Two-sided bounds on the four lowest ³P° levels of Si¹²⁺

Two electrons move in continuous space around a fixed nucleus of charge 14. In atomic units,
H = p₁²/2 + p₂²/2 − 14/r₁ − 14/r₂ + 1/r₁₂.
The ³P° sector has L = 1, odd parity and antisymmetry in the positions of 1 and 2. Its continuum starts at E∞ = −98, the 1s energy of Si¹³⁺. Enclose its lowest levels E₁ ≤ E₂ ≤ E₃ ≤ E₄, relative to the binding energies Bₖ = E∞ − Eₖ.

Bounds and the final ranges are rounded outwards (lower ends down, upper ends up). Gaps, shortfalls and percentages in the text come from the printed numbers, unless stated otherwise.

Dropping the repulsion. Removing the positive term 1/r₁₂ lowers every level and leaves the hydrogenic energies −98/n₁² − 98/n₂², of which those with both particles above 1s lie in the continuum. So E₁ ≥ −122.500 (1s2p), E₂ ≥ −108.889 (1s3p), E₃ ≥ −104.125 (1s4p), E₄ ≥ −101.920 (1s5p) and E₅ ≥ −100.723 (1s6p). These products are antisymmetrized. The radial functions begin 1s ∝ exp(−14r), 2p ∝ r exp(−7r), 3p ∝ r(1 − (7/3)r) exp(−(14/3)r), 4p ∝ r(1 − 3.5r + 2.45r²) exp(−3.5r) and 5p ∝ r(1 − 4.2r + 4.704r² − 1.46r³) exp(−2.8r).

Bazley's projection. Part of the repulsion can be put back: summed over the lowest j of these states, Cauchy–Schwarz gives 1/r₁₂ ≥ Σ |m⟩(D⁻¹)ₘₙ⟨n| with Dₘₙ = ⟨m|r₁₂|n⟩. For 1s2p, 1s3p, 1s4p and 1s5p,
D ≈ [0.384, −0.118, −0.0479, −0.0285; −0.118, 0.903, −0.265, −0.108; −0.0479, −0.265, 1.65, −0.454; −0.0285, −0.108, −0.454, 2.61],
D⁻¹ ≈ [2.76, 0.419, 0.169, 0.0768; 0.419, 1.24, 0.239, 0.0976; 0.169, 0.239, 0.685, 0.131; 0.0768, 0.0976, 0.131, 0.411],
whose diagonal keeps 87%, 85%, 82% and 76% of their mean repulsions 3.16, 1.46, 0.835 and 0.540. Adding such a matrix, unrounded, to the j energies and diagonalizing gives the bounds below, for some of the j tried. States left out keep their energies, and are named in brackets where they set a bound.
j | up to | E₁ ≥ | E₂ ≥ | E₃ ≥ | E₄ ≥ | E₅ ≥
1 | 1s2p | −119.899 | −108.889 (1s3p) | −104.125 (1s4p) | −101.920 (1s5p) | −100.723 (1s6p)
2 | 1s3p | −119.801 | −107.725 | −104.125 (1s4p) | −101.920 (1s5p) | −100.723 (1s6p)
4 | 1s5p | −119.760 | −107.646 | −103.433 | −101.498 | −100.723 (1s6p)
5 | 1s6p | −119.754 | −107.637 | −103.421 | −101.475 | −100.428
6 | 1s7p | −119.750 | −107.631 | −103.414 | −101.467 | −100.412
17 | 1s18p | −119.740 | −107.620 | −103.402 | −101.453 | −100.396

Temple and Lehmann. Take the bound on E₅, rounded down, as ρ = −100.4. No level lies between E₄ and ρ, so (H − E₄)(H + 100.4) ≥ 0. Any ψ with ⟨H⟩ < −100.4 and variance σ² then gives E₄ ≥ ⟨H⟩ − σ²/(−100.4 − ⟨H⟩). Temple's bound uses the fourth Rayleigh–Ritz function, and Lehmann's the function that maximizes the right-hand side, among
ψ = [w₂P(Ω) + w₁P(Ω − 2)] exp(−14r₁ − 2.6r₂) + w₂P(Ω − 2) exp(−16r₁ − 16r₂) − (1 ↔ 2),
where wⱼ = xⱼ + iyⱼ, and each P(n) is any polynomial of degree n in r₁, r₂, r₁₂ (absent for n < 0). For φ = w₂ exp(−14r₁ − 2.6r₂), with θᵢ the angle at particle i,
Hφ/φ ≈ −101.38 − 8.8/r₂ + 1/r₁₂,
[H, r₁₂]φ/φ ≈ −3/r₁₂ + 14 cos θ₁ + 2.6 cos θ₂ + w₁/(w₂r₁₂),
so a factor 1 + 0.5r₁₂ cancels φ's pole at r₁₂ = 0. In ψ the exchange term adds a node there, which changes that factor to 1 + 0.25r₁₂. The table gives the Ritz upper bound, that function's variance, the two lower bounds, and the gap from Lehmann to Ritz.
Ω | terms | Ritz | σ² | Temple | Lehmann | gap/B₄ | seconds
1 | 4 | 20.4 | 34500 | – | – | – | 0.03
2 | 12 | −58.5 | 8290 | – | – | – | 0.08
3 | 28 | −101.397 | 0.0396 | −101.437 | −101.417 | 0.0059 | 0.2
4 | 55 | −101.3973 | 0.00579 | −101.4032 | −101.4009 | 0.0011 | 0.3
5 | 96 | −101.39733 | 6.37e-4 | −101.39797 | −101.39767 | 1.0e-4 | 0.8
6 | 154 | −101.3973318 | 5.58e-5 | −101.397388 | −101.397362 | 8.9e-6 | 2
7 | 232 | −101.3973319 | 6.39e-6 | −101.3973384 | −101.3973356 | 1.1e-6 | 6
Up to Ω = 2 the Ritz value exceeds −100.4, so no lower bound is given. Interval arithmetic certifies −101.3973356 ≤ E₄ ≤ −101.3973319, and the upper bound gives the scale B₄ ≈ 3.397.

A certificate of 11 terms:
ψ = (1 − 3.95r₂ + 4.15r₂² − 1.21r₂³ + 0.000152r₂r₁₂²) w₂ exp(−14r₁ − 2.6r₂) + (−0.00139 + 0.00212r₂ − 0.00574r₁) w₁ exp(−14r₁ − 2.6r₂) + (0.0267 + 0.156r₁ + 0.427r₁₂) w₂ exp(−16r₁ − 16r₂) − (1 ↔ 2)
has ⟨H⟩ ≈ −101.3973 and σ² ≈ 0.0205. Subtracting 0.0205/0.9973 gives E₄ ≥ −101.418, which is 0.0061 B₄ short of the upper bound. Refitting without each term in turn, with unrounded coefficients, multiplies the shortfall by 73, 78, 85, 92, 1.0, 1.0, 1.0, 1.1, 1.1, 1.2, 2.2.

Uncertified moments of three trial functions for E₄, where a cusp is the mean logarithmic slope of ψ at contact:
function | Ritz, Ω = 3 | Lehmann, Ω = 3 | Ritz, Ω = 7
⟨r₁⟩ = ⟨r₂⟩ | 1.459 | 1.463 | 1.450
⟨r₁₂⟩ | 2.814 | 2.821 | 2.796
⟨1/r₁₂⟩ | 0.5000 | 0.4945 | 0.5054
cusp in r₁ (Kato's value: −14) | −14.00 | −14.00 | −14.00

Level 3. The lower bound on E₄, rounded down, now serves as ρ = −101.4, with
ψ = [w₂P(Ω) + w₁P(Ω − 2)] exp(−14r₁ − 3.2r₂) + w₂P(Ω − 2) exp(−16r₁ − 16r₂) − (1 ↔ 2). Its first term has Hφ/φ ≈ −103.12 − 7.6/r₂ + 1/r₁₂.
Ω | terms | Ritz | σ² | Temple | Lehmann | gap/B₃ | seconds
1 | 4 | −13.0 | 3870 | – | – | – | 0.02
2 | 12 | −103.309 | 0.271 | −103.46 | −103.379 | 0.013 | 0.05
3 | 28 | −103.315 | 0.0454 | −103.339 | −103.331 | 0.0030 | 0.2
4 | 55 | −103.3153 | 0.00679 | −103.3189 | −103.3178 | 4.7e-4 | 0.3
5 | 96 | −103.315334 | 6.85e-4 | −103.31570 | −103.31555 | 4.1e-5 | 0.8
6 | 154 | −103.315335 | 5.72e-5 | −103.315365 | −103.315354 | 3.6e-6 | 3
7 | 232 | −103.3153351 | 8.09e-6 | −103.3153394 | −103.3153377 | 4.9e-7 | 7
Up to Ω = 1 the Ritz value exceeds −101.4, so no lower bound is given. So −103.3153377 ≤ E₃ ≤ −103.3153351, and the upper bound gives the scale B₃ ≈ 5.315.

A certificate of 10 terms:
ψ = (1 − 3.38r₂ + 0.0182r₁₂ + 2.41r₂² − 0.0209r₁₂² − 0.156r₂³ + 0.0101r₂r₁₂²) w₂ exp(−14r₁ − 3.2r₂) + (0.0231 + 0.182r₁ + 0.366r₁₂) w₂ exp(−16r₁ − 16r₂) − (1 ↔ 2)
has ⟨H⟩ ≈ −103.3152 and σ² ≈ 0.0389. Subtracting 0.0389/1.9152 gives E₃ ≥ −103.336, which is 0.0039 B₃ short of the upper bound. Refitted without each term in turn, the shortfall grows by factors of 33, 23, 1.2, 9.9, 1.2, 1.4, 1.2, 1.1, 1.3, 1.9.

What mattered for E₃. With the space at Ω = 5 restricted in one way at a time, the unrounded bounds lie this far from the unrounded Ritz value at Ω = 7, in units of B₃:
restriction | terms | Ritz above | Lehmann below
full space | 96 | 1.7e-7 | 3.9e-5
without exp(−16r₁ − 16r₂) | 76 | 1.1e-5 | 0.0014
no r₁₂ in P | 41 | 3.8e-5 | 0.0022
even powers of r₁₂ in P | 60 | 7.4e-6 | 0.0016
P linear in r₁₂ | 68 | 7.5e-7 | 2.4e-4
P quadratic in r₁₂ | 84 | 2.1e-7 | 5.5e-5
only the factor w₂ | 76 | 2.2e-7 | 4.6e-5
exact cusps for each factor and exponential | 73 | 4.2e-5 | 0.0016

Level 2. The lower bound on E₃, rounded down, now serves as ρ = −103.32, with
ψ = [w₂P(Ω) + w₁P(Ω − 2)] exp(−14r₁ − 5.6r₂) + w₂P(Ω − 2) exp(−16r₁ − 16r₂) − (1 ↔ 2). Its first term has Hφ/φ ≈ −113.68 − 2.8/r₂ + 1/r₁₂.
Ω | terms | Ritz | σ² | Temple | Lehmann | gap/B₂ | seconds
1 | 4 | −106.0 | 31.8 | −118 | −118 | 1.3 | 0.02
2 | 12 | −107.39 | 5.36 | −108.8 | −107.59 | 0.021 | 0.06
3 | 28 | −107.4679 | 0.367 | −107.557 | −107.4751 | 7.6e-4 | 0.2
4 | 55 | −107.47081 | 0.0138 | −107.4742 | −107.47132 | 5.4e-5 | 0.4
5 | 96 | −107.470884 | 5.70e-4 | −107.47103 | −107.470932 | 5.1e-6 | 0.9
6 | 154 | −107.4708855 | 3.99e-5 | −107.4708952 | −107.4708918 | 6.7e-7 | 2
7 | 232 | −107.47088554 | 8.26e-6 | −107.4708876 | −107.4708869 | 1.4e-7 | 5
At Ω = 2, by the unrounded values, Lehmann gives up about 0.064 in ⟨H⟩ to cut σ² from 5.36 to 1.05. So −107.4708869 ≤ E₂ ≤ −107.47088554, and the upper bound gives the scale B₂ ≈ 9.471.

A certificate of 9 terms:
ψ = (1 − 1.53r₂ − 0.465r₁r₂ + 0.469r₁r₁₂ − 3.23r₂³ + 0.831r₁r₂² − 0.835r₁r₂r₁₂) w₂ exp(−14r₁ − 5.6r₂) + (−0.063 + 0.286r₁₂) w₂ exp(−16r₁ − 16r₂) − (1 ↔ 2)
has ⟨H⟩ ≈ −107.4622 and σ² ≈ 0.107. Subtracting 0.107/4.1422 gives E₂ ≥ −107.489, which is 0.0019 B₂ short of the upper bound. Refitted without each term in turn, the shortfall grows by factors of 130, 37, 1.8, 1.9, 310, 1.6, 1.6, 1.9, 1.9.

Where the slack in E₂ is. By quadrature, each range of the larger distance holds these shares of the Ritz function's probability and variance:
max(r₁, r₂) | probability at Ω = 5 | σ² at Ω = 2 | σ² at Ω = 5
below 0.04 | < 0.1% | 6.1% | 11.1%
0.04 to 0.2 | 3.5% | 66.5% | 52.9%
0.2 to 1 | 52.0% | 22.5% | 29.3%
1 to 2 | 44.0% | 4.8% | 5.3%
above 2 | 0.5% | 0.1% | 1.4%

Level 1. The lower bound on E₂, rounded down, now serves as ρ = −107.5, with
ψ = [w₂P(Ω) + w₁P(Ω − 2)] exp(−14r₁ − 8.5r₂) + w₂P(Ω − 2) exp(−16r₁ − 16r₂) − (1 ↔ 2). Its first term has Hφ/φ ≈ −134.125 + 3/r₂ + 1/r₁₂.
Ω | terms | Ritz | σ² | Temple | Lehmann | gap/B₁ | seconds
0 | 1 | −117.7 | 74.9 | −125.1 | −125.1 | 0.35 | 0.02
1 | 4 | −119.30 | 8.06 | −119.99 | −119.55 | 0.012 | 0.02
2 | 12 | −119.4120 | 0.400 | −119.446 | −119.4171 | 2.4e-4 | 0.06
3 | 28 | −119.41401 | 0.0163 | −119.4154 | −119.41454 | 2.5e-5 | 0.2
4 | 55 | −119.414047 | 0.00161 | −119.41419 | −119.414147 | 4.7e-6 | 0.4
5 | 96 | −119.4140493 | 2.73e-4 | −119.414073 | −119.414067 | 8.3e-7 | 1
6 | 154 | −119.41404948 | 5.11e-5 | −119.4140538 | −119.4140526 | 1.5e-7 | 2
At Ω = 2, by the unrounded values, Lehmann gives up about 0.0080 in ⟨H⟩ to cut σ² from 0.400 to 0.154. So −119.4140526 ≤ E₁ ≤ −119.41404948, and the upper bound gives the scale B₁ ≈ 21.41.

A certificate of 8 terms:
ψ = (1 + 1.6r₂ + 0.2r₁₂ + 1.8r₂² − 0.47r₁r₂ + 0.47r₁r₁₂ − 0.17r₁₂² + 1.7r₂³) w₂ exp(−14r₁ − 8.5r₂) − (1 ↔ 2)
has ⟨H⟩ ≈ −119.41244 and σ² ≈ 0.0568. Subtracting 0.0568/11.91244 gives E₁ ≥ −119.4173, which is 1.5e-4 B₁ short of the upper bound. Refitted without each term in turn, the shortfall grows by factors of 880, 88, 9.8, 5.0, 2.9, 3.0, 3.3, 2.0.

Lehmann's bound on E₁ at Ω = 5, with other proved values of ρ, each rounded down, and its shortfall from the upper bound −119.41404948:
level that ρ bounds, and how | ρ | E₁ ≥ | shortfall/B₁
E₂, no repulsion | −108.9 | −119.414069 | 9.1e-7
E₂, Bazley, j = 17 | −107.7 | −119.414067 | 8.2e-7
E₂, as above | −107.5 | −119.414067 | 8.2e-7
Lehmann's method can also skip a level. Bazley gives E₃ ≥ −103.5, and if (H − E)(H + 103.5) is negative on a two-dimensional space, then two levels lie in between, so E₁ > E. At Ω = 5 that gives E₁ ≥ −119.414063, and cuts the shortfall from 8.2e-7 to 6.3e-7 B₁.

Larger spaces. Extra terms can go into a higher degree, or into tighter exponentials. With each ρ unchanged:
level | added to ψ | Ω | terms | Ritz | Lehmann | gap/Bₖ | seconds
E₁ | none | 9 | 460 | −119.414049506 | −119.414049583 | 3.6e-9 | 10
E₁ | w₂P(Ω − 3) exp(−48r₁ − 48r₂) | 9 | 544 | −119.4140495067 | −119.4140495113 | 2.1e-10 | 20
E₁ | w₂P(Ω − 3) exp(−48r₁ − 48r₂) + w₂P(Ω − 4) exp(−140r₁ − 140r₂) | 10 | 820 | −119.41404950677 | −119.41404950732 | 2.6e-11 | 60
E₂ | none | 9 | 460 | −107.47088554 | −107.47088570 | 1.7e-8 | 30
E₂ | w₂P(Ω − 3) exp(−48r₁ − 48r₂) | 9 | 544 | −107.4708855486 | −107.4708855577 | 9.6e-10 | 40
E₂ | w₂P(Ω − 3) exp(−48r₁ − 48r₂) + w₂P(Ω − 4) exp(−140r₁ − 140r₂) | 10 | 820 | −107.4708855486 | −107.4708855498 | 1.3e-10 | 100
E₃ | none | 9 | 460 | −103.31533511 | −103.31533537 | 4.9e-8 | 20
E₃ | w₂P(Ω − 3) exp(−48r₁ − 48r₂) | 9 | 544 | −103.315335112 | −103.315335131 | 3.6e-9 | 30
E₃ | w₂P(Ω − 3) exp(−48r₁ − 48r₂) + w₂P(Ω − 4) exp(−140r₁ − 140r₂) | 10 | 820 | −103.3153351120 | −103.3153351145 | 4.7e-10 | 70
E₄ | none | 9 | 460 | −101.39733196 | −101.39733228 | 9.4e-8 | 30
E₄ | w₂P(Ω − 3) exp(−48r₁ − 48r₂) | 9 | 544 | −101.397331969 | −101.397331995 | 7.7e-9 | 40
E₄ | w₂P(Ω − 3) exp(−48r₁ − 48r₂) + w₂P(Ω − 4) exp(−140r₁ − 140r₂) | 10 | 820 | −101.3973319692 | −101.3973319725 | 9.7e-10 | 100
Each level's first gap divided by its second is 17 for E₁, 18 for E₂, 14 for E₃ and 12 for E₄. The best bounds are −119.41404950732 ≤ E₁ ≤ −119.41404950677, −107.4708855498 ≤ E₂ ≤ −107.4708855486, −103.3153351145 ≤ E₃ ≤ −103.3153351120 and −101.3973319725 ≤ E₄ ≤ −101.3973319692.

Bazley's slack. At j = 17, with an eigenvector of about 0.999 1s2p − 0.036 1s3p − 0.011 1s4p − 0.0057 1s5p + …, the bound E₁ ≥ −119.740 falls short of the best upper bound by 0.015 B₁. By the unrounded bounds, adding the single state 2s2p recovers 5.7% of the shortfall, 2s3p 0.48%, 2p3s 0.29%, 2p3d 1.1%, 3s3p 0.025% and 3p3d 0.15%. These gains needn't add, and these states together recover 8.7%.

What follows. Far out, the outer electron feels −13/r, so B = 84.5/ν² defines an effective quantum number ν. One unit of energy is about 27.211 eV, and the approximate values come from the lower ends. The last 3 columns show how far each lower bound falls short of the best upper one, divided by that level's scale.
k | Bₖ | ≈ Bₖ in eV | ν | no repulsion | Bazley | Lehmann
1 | 21.41404950677 to 21.41404950732 | 583 | 1.986 to 1.987 | 0.14 | 0.015 | 2.6e-11
2 | 9.4708855486 to 9.4708855498 | 258 | 2.986 to 2.987 | 0.15 | 0.016 | 1.3e-10
3 | 5.3153351120 to 5.3153351145 | 145 | 3.987 to 3.988 | 0.15 | 0.016 | 4.7e-10
4 | 3.3973319692 to 3.3973319725 | 92.4 | 4.987 to 4.988 | 0.15 | 0.016 | 9.7e-10
A separate calculation by the same method puts the ¹S ground state between −187.40704999868 and −187.40704999866, so in this nonrelativistic model E₁ lies 67.99300049134 to 67.99300049191 above it, or about 1850 eV.